Necessary and sufficient conditions for the Woods–Saxon well of radius 12 to bind in two dimensions

In the continuum in two dimensions, H = −∇² − g v(r) (ħ = 1, mass ½), with v(r) = 1/(1 + e^(r − 12)). For angular momenta m = 1, 2, 3, 4, 5, 6 and 12, bound the coupling at which the first bound state appears.

Bounds and their coefficients are rounded outwards (lower bounds down, sufficient couplings up). The table of lower bounds and the errors come from the printed numbers.

With t = ln r and λ = m, a sector binds exactly when some w(t), which stands for the radial function, has ∫(w′² + λ²w²) dt < g∫q w² dt, where q = r²v. Hölder's inequality and the sharp Sobolev inequality on the line then require g^p I(p) ≥ C(2λ)^(2p−1), with I(p) = ∫q^p dt and C = p^p Γ(p)²/((p − 1)^(p−1) Γ(2p)) (Glaser–Martin–Grosse–Thirring). p = 1 is Bargmann's condition.

I(1) = ∫ r/(1 + e^(r − 12)) dr ≈ 73.6449, so g ≥ 0.027157λ
I(5/4) = ∫ r^(3/2)/(1 + e^(r − 12))^(5/4) dr ≈ 192.532, so g ≥ 0.038349λ^(6/5)
I(3/2) = ∫ r²/(1 + e^(r − 12))^(3/2) dr ≈ 520.918, so g ≥ 0.039445λ^(4/3)
I(2) = ∫ r³/(1 + e^(r − 12))² dr ≈ 4059.54, so g ≥ 0.036246λ^(3/2)
I(3) = ∫ r⁵/(1 + e^(r − 12))³ dr ≈ 281259, so g ≥ 0.029471λ^(5/3)
I(4) = ∫ r⁷/(1 + e^(r − 12))⁴ dr ≈ 2.12387×10⁷, so g ≥ 0.025275λ^(7/4)
I(6) = ∫ r¹¹/(1 + e^(r − 12))⁶ dr ≈ 1.36005×10¹¹, so g ≥ 0.020805λ^(11/6)
p → ∞ is Hardy's bound. q peaks at r ≈ 10.5, where dq/dr = 2r/(1 + e^(r − 12)) − r²e^(r − 12)/(1 + e^(r − 12))² vanishes, and q ≤ 90.155 gives g ≥ 0.011092λ².

The resulting lower bounds on g are:
m | p = 1 | 5/4 | 3/2 | 2 | 3 | 4 | 6 | ∞
1 | 0.0271 | 0.0383 | 0.0394 | 0.0362 | 0.0294 | 0.0252 | 0.0208 | 0.0110
2 | 0.0543 | 0.0881 | 0.0993 | 0.1025 | 0.0935 | 0.0850 | 0.0741 | 0.0443
3 | 0.0814 | 0.143 | 0.170 | 0.1883 | 0.1839 | 0.172 | 0.155 | 0.0998
4 | 0.108 | 0.202 | 0.250 | 0.289 | 0.2970 | 0.285 | 0.264 | 0.177
5 | 0.135 | 0.264 | 0.337 | 0.405 | 0.4308 | 0.422 | 0.397 | 0.277
6 | 0.162 | 0.329 | 0.430 | 0.532 | 0.5838 | 0.581 | 0.555 | 0.399
12 | 0.325 | 0.756 | 1.08 | 1.50 | 1.85 | 1.955 | 1.980 | 1.59

Any trial w gives a sufficient coupling, the left side's integral over the right's. Calogero's has a kink at r = R, and the Sobolev optimizers are smooth.
m = 1: min(r/R, R/r) with R = 9.3 gives 2/42.872, or 0.0467. √sech(2 ln(r/8.7)) gives (3π/4)/57.8744, or 0.04072.
m = 2: min(r/R, R/r)² with R = 9.7 gives 4/30.282, or 0.133. sech(2 ln(r/9.1)) gives (16/3)/50.1683, or 0.10631.
m = 3: min(r/R, R/r)³ with R = 9.9 gives 6/23.323, or 0.258. sech(3 ln(r/9.5)) gives 8/41.0454, or 0.1950.
m = 4: min(r/R, R/r)⁴ with R = 10 gives 8/18.897, or 0.424. sech²(2 ln(r/9.4)) gives (64/5)/41.5961, or 0.3078.
m = 5: min(r/R, R/r)⁵ with R = 10 gives 10/15.824, or 0.632. sech²(5 ln(r/9.7)/2) gives 16/36.3815, or 0.4398.
m = 6: min(r/R, R/r)⁶ with R = 10 gives 12/13.572, or 0.885. sech²(3 ln(r/9.8)) gives (96/5)/32.2177, or 0.5960.
m = 12: min(r/R, R/r)¹² with R = 10 gives 24/7.1903, or 3.34. sech⁵(12 ln(r/10)/5) gives (4096/77)/26.5419, or 2.0042.

A validated node count gives the true thresholds, and relative errors are measured from the middle of its interval. The table has them for the better upper bound and for the best finite p above. Its last columns share out the latter's loss, unless that is negligible, between the two inequalities, in the true state (uncertified).
m | between | upper bound's error | p | its error | Hölder's share | Sobolev's
1 | 0.040482 and 0.040483 | 0.59% | 3/2 | 2.7% | 83% | 17%
2 | 0.105413 and 0.105414 | 0.85% | 2 | 2.8% | 79% | 21%
3 | 0.19349 and 0.19350 | 0.78% | 2 | 2.7% | 78% | 22%
4 | 0.30427 and 0.30428 | 1.2% | 3 | 2.4% | 72% | 28%
5 | 0.43755 and 0.43756 | 0.51% | 3 | 1.5% | 77% | 23%
6 | 0.59321 and 0.59322 | 0.47% | 3 | 1.6% | 77% | 23%
12 | 1.99488 and 1.99489 | 0.47% | 6 | 0.75% | 66% | 34%